Both bounds from the moments of r₁₂: masses 3 and 1 with the repulsion e^(−r)/(2r)

In the 3D continuum, two particles around a fixed centre have, in scaled units,
H = p₁²/6 + p₂²/2 − 1/r₁ − 1/r₂ + V, with V = e^(−r₁₂)/(2r₁₂).
Bound the lowest energy E.

Final and intermediate bounds are rounded outwards (lower ones down, upper ones up), with their terms rounded in the safe direction and Δ down. Gaps come from the printed bounds.

1. The bare state. Without V the ground state is φ = exp(−3r₁ − r₂), at −2, and the next level is 3/8 higher. That alone gives E ≥ −2. Convolving the two clouds gives u = r₁₂ the density −(81u/64 − 81u²/16)e^(−2u) + (81u/64 + 27u²/16)e^(−6u), so
⟨u⟩ = 205/128, ⟨u²⟩ = 10/3, ⟨u³⟩ = 9851/1152, ⟨u⁴⟩ = 235/9;
⟨ue^(u)⟩ = 27.8802, ⟨u²e^(u)⟩ = 113.93136, ⟨u³e^(u)⟩ = 577.14768, ⟨u⁴e^(u)⟩ = 3493.150272, ⟨u⁵e^(u)⟩ ≈ 24603.78;
⟨e^(−u)/u⟩ = 279/784, ⟨e^(−u)⟩ = 741/2744, ⟨ue^(−u)⟩ = 5625/19208, ⟨u²e^(−u)⟩ = 13843/33614, ⟨u³e^(−u)⟩ ≈ 0.7118618.

2. Lower bounds. For any f(u), write ⟨f⟩φ as fφ plus a part orthogonal to φ. A state's overlap with the first is limited by its ⟨V⟩, and with the second by its excitation energy, through Cauchy–Schwarz. So E ≥ −2 + Δ whenever 0 < Δ < 3/8 and ⟨f⟩²/Δ ≥ ⟨f²/V⟩ + Var f/(3/8 − Δ).
f = 1 is Bazley's choice: ⟨1/V⟩ ≤ 55.761 allows Δ = 0.0179, so E ≥ −1.9821.
f = 1 − 0.18u: f² = 1 − 0.36u + 0.0324u², ⟨f⟩ ≥ 0.71171, ⟨f²/V⟩ ≤ 11.129 and Var f ≤ 0.02490. As 0.71171²/0.0452 ≥ 11.129 + 0.02490/(3/8 − 0.0452), E ≥ −1.9548.
f = 1 − 0.34u + 0.025u²: f² = 1 − 0.68u + 0.1656u² − 0.017u³ + 0.000625u⁴, ⟨f⟩ ≥ 0.53880, ⟨f²/V⟩ ≤ 3.9527 and Var f ≤ 0.04358. As 0.53880²/0.0708 ≥ 3.9527 + 0.04358/(3/8 − 0.0708), E ≥ −1.9292.

3. Upper bounds. The trial state g(u)φ lies ⟨(2/3)g′² + Vg²⟩/⟨g²⟩ above −2.
g = 1: E ≤ −2 + 0.17794 ≤ −1.8220.
g = 1 + 0.3u: g² = 1 + 0.6u + 0.09u² and g′² = 0.09, so E ≤ −2 + (0.06 + 0.27213)/2.2609 ≤ −1.8530.
A quadratic term would gain less than 0.0003 (uncertified).

Result: −1.9292 ≤ E ≤ −1.8530. Relative to the trial energy's rise above step 1, 0.147, the gaps are 87.8% (constant f), 69.3% (linear f) and 51.8% (quadratic f).

Second case. Two particles around a fixed centre have, in scaled units,
H = p₁²/6 + p₂²/2 − 1/r₁ − 1/r₂ + V, with V = e^(−r₁₂)/(3r₁₂).

1. The bare state. Without V the ground state is φ = exp(−3r₁ − r₂), at −2, and the next level is 3/8 higher. That alone gives E ≥ −2. Convolving the two clouds gives u = r₁₂ the density −(81u/64 − 81u²/16)e^(−2u) + (81u/64 + 27u²/16)e^(−6u), so
⟨u⟩ = 205/128, ⟨u²⟩ = 10/3, ⟨u³⟩ = 9851/1152, ⟨u⁴⟩ = 235/9;
⟨ue^(u)⟩ = 27.8802, ⟨u²e^(u)⟩ = 113.93136, ⟨u³e^(u)⟩ = 577.14768, ⟨u⁴e^(u)⟩ = 3493.150272, ⟨u⁵e^(u)⟩ ≈ 24603.8;
⟨e^(−u)/u⟩ = 279/784, ⟨e^(−u)⟩ = 741/2744, ⟨ue^(−u)⟩ = 5625/19208, ⟨u²e^(−u)⟩ = 13843/33614, ⟨u³e^(−u)⟩ ≈ 0.711862.

2. Lower bounds. Now E ≥ −2 + Δ whenever 0 < Δ < 3/8 and ⟨f⟩²/Δ ≥ ⟨f²/V⟩ + Var f/(3/8 − Δ).
f = 1 is Bazley's choice: ⟨1/V⟩ ≤ 83.641 allows Δ = 0.01195, so E ≥ −1.98805.
f = 1 − 0.18u: f² = 1 − 0.36u + 0.0324u², ⟨f⟩ ≥ 0.71171, ⟨f²/V⟩ ≤ 16.694 and Var f ≤ 0.02490. As 0.71171²/0.03021 ≥ 16.694 + 0.02490/(3/8 − 0.03021), E ≥ −1.96979.
f = 1 − 0.34u + 0.025u²: f² = 1 − 0.68u + 0.1656u² − 0.017u³ + 0.000625u⁴, ⟨f⟩ ≥ 0.53880, ⟨f²/V⟩ ≤ 5.9291 and Var f ≤ 0.04358. As 0.53880²/0.04788 ≥ 5.9291 + 0.04358/(3/8 − 0.04788), E ≥ −1.95212.

3. Upper bounds. The trial state g(u)φ lies ⟨(2/3)g′² + Vg²⟩/⟨g²⟩ above −2.
g = 1: E ≤ −2 + 0.11863 = −1.88137.
g = 1 + 0.2u: g² = 1 + 0.4u + 0.04u² and g′² = 0.04, so E ≤ −2 + (0.02667 + 0.15854)/1.7739 ≤ −1.89559.
A quadratic term would gain less than 0.0002 (uncertified).

Result: −1.95212 ≤ E ≤ −1.89559. Relative to the trial energy's rise above step 1, 0.10441, the gaps are 88.6% (constant f), 71.1% (linear f) and 54.1% (quadratic f).

Third case. Two particles around a fixed centre have, in scaled units,
H = p₁²/6 + p₂²/2 − 1/r₁ − 1/r₂ + V, with V = e^(−r₁₂)/(4r₁₂).

1. The bare state. Without V the ground state is φ = exp(−3r₁ − r₂), at −2, and the next level is 3/8 higher. That alone gives E ≥ −2. Convolving the two clouds gives u = r₁₂ the density −(81u/64 − 81u²/16)e^(−2u) + (81u/64 + 27u²/16)e^(−6u), so
⟨u⟩ = 205/128, ⟨u²⟩ = 10/3, ⟨u³⟩ = 9851/1152, ⟨u⁴⟩ = 235/9;
⟨ue^(u)⟩ = 27.8802, ⟨u²e^(u)⟩ = 113.93136, ⟨u³e^(u)⟩ = 577.14768, ⟨u⁴e^(u)⟩ = 3493.150272, ⟨u⁵e^(u)⟩ ≈ 24603.78;
⟨e^(−u)/u⟩ = 279/784, ⟨e^(−u)⟩ = 741/2744, ⟨ue^(−u)⟩ = 5625/19208, ⟨u²e^(−u)⟩ = 13843/33614, ⟨u³e^(−u)⟩ ≈ 0.7118618.

2. Lower bounds. Now E ≥ −2 + Δ whenever 0 < Δ < 3/8 and ⟨f⟩²/Δ ≥ ⟨f²/V⟩ + Var f/(3/8 − Δ).
f = 1 is Bazley's choice: ⟨1/V⟩ ≤ 111.53 allows Δ = 0.00896, so E ≥ −1.99104.
f = 1 − 0.18u: f² = 1 − 0.36u + 0.0324u², ⟨f⟩ ≥ 0.71171, ⟨f²/V⟩ ≤ 22.258 and Var f ≤ 0.02490. As 0.71171²/0.02268 ≥ 22.258 + 0.02490/(3/8 − 0.02268), E ≥ −1.97732.
f = 1 − 0.34u + 0.025u²: f² = 1 − 0.68u + 0.1656u² − 0.017u³ + 0.000625u⁴, ⟨f⟩ ≥ 0.53880, ⟨f²/V⟩ ≤ 7.9054 and Var f ≤ 0.04358. As 0.53880²/0.03613 ≥ 7.9054 + 0.04358/(3/8 − 0.03613), E ≥ −1.96387.

3. Upper bounds. The trial state g(u)φ lies ⟨(2/3)g′² + Vg²⟩/⟨g²⟩ above −2.
g = 1: E ≤ −2 + 0.088967 ≤ −1.91103.
g = 1 + 0.13u: g² = 1 + 0.26u + 0.0169u² and g′² = 0.0169, so E ≤ −2 + (0.01127 + 0.10776)/1.4727 ≤ −1.91917.
A quadratic term would gain less than 0.0002 (uncertified).

Result: −1.96387 ≤ E ≤ −1.91917. Relative to the trial energy's rise above step 1, 0.08083, the gaps are 88.9% (constant f), 71.9% (linear f) and 55.3% (quadratic f).